Bazley's bounds for two particles on a sphere, with van der Waals repulsion

Two spin-½ fermions on the surface of a sphere in ℝ³ have H = −½(∇₁² + ∇₂²) + V, with V = 30/r⁶ along the chord r, for unit radius. E is the lowest level of symmetry ¹D°, whose states are functions of r times (x₁y₂ − x₂y₁)(z₁ − z₂) + (x₁z₂ − x₂z₁)(y₁ − y₂).

Bounds are rounded outwards (lower ones down, upper ones up). Gaps come from the printed numbers.

Write the state as f(r) times the free state with orbital momenta 1 and 2. On f, H = 4 + K + V, and means ⟨…⟩ have the weight r⁵(4 − r²) on [0, 2]. Here Krᵏ = ¼k(k + 8) rᵏ − k(k + 4) rᵏ⁻², so Kr² = −12 + 5r². ⟨Krᵏ⟩ = 0 gives ⟨r²⟩ = 12/5, ⟨r⁴⟩ = 32/5, ⟨r⁶⟩ = 128/7, ⟨r⁸⟩ = 384/7 and ⟨r¹⁰⟩ = 512/3.

K has eigenfunctions f₀ = 1 and f₁ = 1 − (5/12)r², at 0 and 5, and ⟨f₁²⟩ = ⟨1 − (5/6)r² + (25/144)r⁴⟩ = 1 − 2 + 10/9 = 1/9. If P projects on the first n, Schwarz's inequality gives Bazley's V ≥ P(PV⁻¹P)⁻¹P. K plus this smaller operator is an n × n matrix with all other levels untouched, so its levels are lower bounds. V⁻¹ = r⁶/30 needs
⟨f₀|r⁶|f₀⟩ = ⟨r⁶⟩ = 128/7
⟨f₀|r⁶|f₁⟩ = ⟨r⁶ − (5/12)r⁸⟩ = 128/7 − 160/7 = −32/7
⟨f₁|r⁶|f₁⟩ = ⟨r⁶ − (5/6)r⁸ + (25/144)r¹⁰⟩ = 128/7 − 320/7 + 800/27 = 416/189.
Normalized, V⁻¹ ≈ [[0.6095, −0.4571], [−0.4571, 0.6603]], which is inverted before rounding.
n = 1 gives the level 30/(128/7) ≈ 1.641 < 5, so E − 4 ≥ 1.640.
For n = 2, inverting and adding K gives [[3.413, 2.363], [2.363, 8.150]], with lowest eigenvalue 5.7815 − √(2.3685² + 2.363²) ≈ 2.436 < 12, so E − 4 ≥ 2.435.

Against the weight's r⁵, ⟨r⁻⁶⟩ diverges, so first-order theory gives no upper bound. Here are the bounds on E − 4, with gaps relative to V's shift of this level, about 2.47.
n | lower | below the final upper bound
1 | 1.640 | 34%
2 | 2.435 | 1.5%
4 | 2.462 | 0.44%
8 | 2.47274 | 0.0061%
16 | 2.47289161 | 5.8×10⁻⁶%
32 | 2.47289175213 | 1.7×10⁻⁸%
Inner projections and Rayleigh–Ritz on 24 powers of r, odd ones included and the trial ones starting at r (0.24 s), give 2.47289175203 ≤ E − 4 ≤ 2.47289175256. Altogether 6.47289175213 ≤ E ≤ 6.47289175256.